Magnetization curves of an Ising model on the trillium lattice, with J₁, J₂ and J₄

The infinite trillium lattice has sites (2,1,−1), (0,0,0), (−1,2,1), (1,−1,2), repeated with periods (4,0,0), (0,4,0) and (0,0,4), with metric R² = x² + y² + z². Each site has a spin σ = ±1, and H = Σ J σᵢσⱼ, counting each pair once, with couplings labelled by symmetry class.

class | R² | example | pairs per site
1 | 6 | (2,1,−1) to (0,0,0) | 3
2 | 14 | (0,0,0) to (3,2,1) | 6
4 | 22 | (0,0,0) to (−3,3,2) | 3

Bound the least energy per site E₀ at each magnetization M from 0 to 1, for (J₁, J₂, J₄) = (5, 2, 1), (5, 1, 1), (2, −1, −1), (3, 2, 1) and (12, −1, 2).

With spatial averages M = ⟨σ⟩ and C = ⟨σᵢσⱼ⟩, the energy per site is E = 3J₁C₁ + 6J₂C₂ + 3J₄C₄. An inequality that holds in every state of a small cluster can be averaged over all the cluster's symmetry images. That makes it a linear constraint on these moments in any configuration, periodic or not. Below, a, b, c, … are the values on a cluster's sites, in order, and brackets give the classes of their pairs. Coexisting domains of two structures attain the chord between their points (M, E). Kanamori's method proves a chord to be E₀ by writing E minus the chord as a sum of nonnegative terms.

For (5, 2, 1), E = 15C₁ + 12C₂ + 3C₄. A search of periodic cells suggests these structures, with moments (M, C₁, C₂, C₄):
I: σ = −1 only where z ≡ 0 mod 2 (4-site cell); (0, −1/3, −1/3, −1/3); E = −10
II: σ = −1 only where z ≡ 0, 1 mod 5 (20-site cell); (1/5, −1/15, −1/3, −3/5); E = −34/5
III: σ = −1 only where x ≡ 0 mod 4 (4-site cell); (1/2, 0, 0, 0); E = 0
IV: σ = +1 everywhere; (1, 1, 1, 1); E = 30

On the equilateral triangle a (1,3,−2), b (0,0,0), c (3,2,1) [all pairs in class 2], ⟨(a+b+c)²⟩ = 3 + 6C₂ ≥ 1, as the sum is odd, so L₁ = 1 + 3C₂ ≥ 0.
On the tetrahedron a (0,0,0), b (3,2,1), c (1,3,2), d (2,1,3) [bc, bd, cd in class 1; ab, ac, ad in 2], ⟨(a+b+c+d−1)²⟩ = 5 − 8M + 6C₁ + 6C₂ ≥ 1, so L₂ = 2 − 4M + 3C₁ + 3C₂ ≥ 0.
On the tetrahedron a (−2,1,−1), b (0,0,0), c (−1,2,1), d (1,−1,2) [ab, ac, bc, bd in 1; cd in 2; ad in 4], ⟨(a+b+c+d−1)²⟩ = 5 − 8M + 8C₁ + 2C₂ + 2C₄ ≥ 1, so L₃ = 2 − 4M + 4C₁ + C₂ + C₄ ≥ 0.
Chord I–II is exact, as E − (16M − 10) = 2L₁ + L₂ + 3L₃ ≥ 0.
On (0,0,0), (−3,3,2) [in class 4], L₄ = ⟨(1−a)(1−b)⟩ = 1 − 2M + C₄ ≥ 0.
Chord II–III is exact, as E − ((68/3)M − 34/3) = (11/3)L₂ + L₃ + 2L₄ ≥ 0.
On (0,0,0), (3,2,1) [in class 2], L₅ = ⟨(1−a)(1−b)⟩ = 1 − 2M + C₂ ≥ 0.
On (2,1,−1), (0,0,0) [in class 1], L₆ = ⟨(1−a)(1−b)⟩ = 1 − 2M + C₁ ≥ 0.
Chord III–IV is exact, as E − (60M − 30) = 3L₄ + 12L₅ + 15L₆ ≥ 0.

So in a field, with energy E − hM, M = 0 for 0 < h < 16, M = 1/5 for 16 < h < 68/3, M = 1/2 for 68/3 < h < 60 and M = 1 for h > 60. A linear program at fixed M also bounds E₀, starting from the range that the one-site moment leaves each term alone (Fréchet's inequalities). The table gives its bound at the M of I, II and III as larger clusters are admitted, and the worst gap there, relative to the 10 by which I beats a random arrangement with the same M, which has E = 0.

M | 0 | 1/5 | 1/2 | gap
each term alone (Fréchet) | −30 | −18 | 0 | 200%
plus L on ≤ 3 sites | −22 | −74/5 | 0 | 120%
plus L on ≤ 4 sites | −10 | −34/5 | 0 | 0

For (5, 1, 1), E = 15C₁ + 6C₂ + 3C₄. The candidates are:
I: M = 0, E = −8
III: M = 1/2, E = 0
IV: M = 1, E = 24

Chord I–III is exact, as E − (16M − 8) = L₂ + 3L₃ ≥ 0.
Chord III–IV is exact, as E − (48M − 24) = 3L₄ + 6L₅ + 15L₆ ≥ 0.
So M = 0 for 0 < h < 16, M = 1/2 for 16 < h < 48 and M = 1 for h > 48. At M = 0 the linear program's bound, with Fréchet's inequalities always kept, drops from −8 to −9 without L₂ and −16 without L₃. No other single L matters there.

For (2, −1, −1), E = 6C₁ − 6C₂ − 3C₄. The candidates are:
V: σ = +1 only where z ≡ 0 mod 3 (12-site cell); (−1/3, −1/3, 1/9, 5/9); E = −13/3
VI: σ = −1 only where z ≡ 0 mod 3 (12-site cell); (1/3, −1/3, 1/9, 5/9); E = −13/3
IV: M = 1, E = −3

On (1,−1,−2), (0,0,0), (3,2,1) [ab in 1; bc in 2; ac in 4], (a+b−c)² ≥ 1 gives L₇ = 1 + C₁ − C₂ − C₄ ≥ 0.
On (−2,1,−1), (0,0,0), (−1,2,1) [all pairs in class 1], (a+b+c)² ≥ 1 gives L₈ = 1 + 3C₁ ≥ 0.
On a (2,1,−1), b (0,0,0), c (4,0,0), d (1,3,2), e (2,1,3) [ab, ac, de in 1; ad, bd, be, ce in 2; ae, bc in a further class 3, with R² = 16; cd in 4], ⟨(a+b+c−d−e)²⟩ = 5 + 6C₁ − 8C₂ − 2C₄ ≥ 1, so L₉ = 2 + 3C₁ − 4C₂ − C₄ ≥ 0.
Chord V–VI is exact, as E + 13/3 = 2L₇ + (1/3)L₈ + L₉ ≥ 0.
Chord VI–IV is exact, as E − (2M − 5) = L₆ + 2L₇ + L₉ ≥ 0.
So M = 1/3 for 0 < h < 2 and M = 1 for h > 2. At M = 1/3 the linear program's bound drops from −13/3 to −103/21 without L₇ and −7 without L₉. No other single L matters there.

For (3, 2, 1), E = 9C₁ + 12C₂ + 3C₄. The candidates are:
I: M = 0, E = −8
II: M = 1/5, E = −32/5
VII: σ = −1 only at (2,1,−9), (2,1,−5), (2,1,−1), (0,0,0), (−13,−2,1), (−9,−2,1), (3,10,1), (3,14,1), (2,1,3), (0,0,4), (0,0,8), (0,0,12), with periods (4,0,4), (0,4,4), (12,12,−12) (36-site cell); (1/3, 0, −2/9, −1/3); E = −11/3
III: M = 1/2, E = 0
IV: M = 1, E = 24

On the sites of L₇, (a+b+c)² ≥ 1 gives L₁₀ = 1 + C₁ + C₂ + C₄ ≥ 0.
Chord I–II is exact, as E − (8M − 8) = L₁ + 2L₂ + 3L₁₀ ≥ 0.
On (4,0,0), (−1,−2,1), (1,3,2) [ac in 4; ab, bc in a further class 5, with R² = 30], (a−b+c)² ≥ 1 gives 1 + C₄ − 2C₅ ≥ 0. On the tetrahedron a (2,1,−1), b (0,0,0), c (3,−2,1), d (1,3,2) [ab in 1; ac, ad, bc, bd in 2; cd in 5], ⟨(a+b+c+d−1)²⟩ = 5 − 8M + 2C₁ + 8C₂ + 2C₅ ≥ 1, so 2 − 4M + C₁ + 4C₂ + C₅ ≥ 0. Adding these two with weights 1 and 2 cancels C₅ and leaves L₁₁ = 5 − 8M + 2C₁ + 8C₂ + C₄ ≥ 0.
Chord II–VII is not proved: E − ((41/2)M − 277/26) = (71/26)L₂ + (135/52)L₄ + (15/26)L₅ + (21/52)L₁₁ ≥ 0 falls 2/13 short.
Chord VII–III is not proved: E − (22M − 146/13) = (37/13)L₂ + (36/13)L₄ + (21/13)L₅ + (3/13)L₁₁ ≥ 0 falls 3/13 short, at moments (5/13, 1/13, −3/13, −3/13) for which no structure was found.
Chord III–IV is exact, as E − (48M − 24) = 3L₄ + 12L₅ + 9L₆ ≥ 0.
So M = 0 for 0 < h < 8 and M = 1 for h > 48. This leaves out the structures next to an unproved chord. At M = 0 the linear program's bound drops from −8 to −26/3 without L₁ and −17/2 without L₁₀. No other single L matters there.

For (12, −1, 2), E = 36C₁ − 6C₂ + 6C₄. The candidates are:
VIII: σ = −1 only where 2x + y + z ≡ 0, 1, 3 mod 8 (8-site cell); (0, −1/3, 1/3, −1/3); E = −16
IX: σ = −1 only at (0,0,0), (4,0,0), (−1,−2,1), (1,3,2), (−2,1,3), (0,0,4), with periods (4,4,4), (4,−4,4), (−4,4,4) (16-site cell); (1/4, −1/4, 1/4, −1/4); E = −12
VI: M = 1/3, E = −28/3
X: σ = −1 only where y + z ≡ 1, 3 mod 8 (8-site cell); (1/2, 0, 1/3, 0); E = −2
IV: M = 1, E = 36

On a (1,−1,−2), b (−2,1,−1), c (2,1,−1), d (0,0,0), e (4,0,0), f (0,4,0), g (−1,−2,1), k (−1,2,1), l (3,2,1), m (1,−1,2), o (1,3,2), p (2,1,3), r (0,0,4), add these lines, whose means follow the arrows:
  −(a + b + c + d + e + f + g + k + m + r) − 2(l + o + p) → −16M
  3(lo + lp + op) + 2(ad + bd + cd + dg + dk + dm + el + fo + pr) + ac + bk + ce + cl + fk + gm + ko + mp + mr → 36C₁
  ab + ag + bg + ep + fl + or − (cf + co + em + kp + kr + lm) − 2(dl + do + dp) → −6C₂
  ak + bm + cg + eo + fp + lr → 6C₄
  am + bc + gk − (de + df + dr) → 0, in class 3
Over 2¹³ states the least sum is −16, so L₁₂ = 8 − 8M + 18C₁ − 3C₂ + 3C₄ ≥ 0.
Chord VIII–IX is exact, as E − (16M − 16) = 2L₁₂ ≥ 0.
On the sites of L₂, ⟨(b+c+d−a−1)²⟩ = 5 − 4M + 6C₁ − 6C₂ ≥ 1, so L₁₃ = 2 − 2M + 3C₁ − 3C₂ ≥ 0.
Chord IX–VI is exact, as E − (32M − 20) = 6L₃ + 4L₁₃ ≥ 0.
On a (2,1,−1), b (0,0,0), c (4,0,0), d (3,2,1), e (1,−1,2), f (1,3,2), g (2,1,3), add:
  −4(a + c + d + f + g) → −20M
  3(cd + df) + 2(ac + ad + dg + fg) + be → 15C₁
  2(af + cg) − (bd + bf + ce + de) → 0, in class 2
  3cf → 3C₄
  2ag − (bc + ef) → 0, in class 3
Over 2⁷ states the least sum is −10, so L₁₄ = 10 − 20M + 15C₁ + 3C₄ ≥ 0.
Chord VI–X is exact, as E − (44M − 24) = 2L₁₃ + 2L₁₄ ≥ 0.
Chord X–IV is exact, as E − (76M − 40) = 6L₄ + 30L₆ + 2L₁₃ ≥ 0.
So M = 0 for 0 < h < 16, M = 1/4 for 16 < h < 32, M = 1/3 for 32 < h < 44, M = 1/2 for 44 < h < 76 and M = 1 for h > 76. At M = 0 the linear program's bound drops from −16 to −20 without L₁₂. No other single L matters there.

The searches whose results were kept took 0.8 s.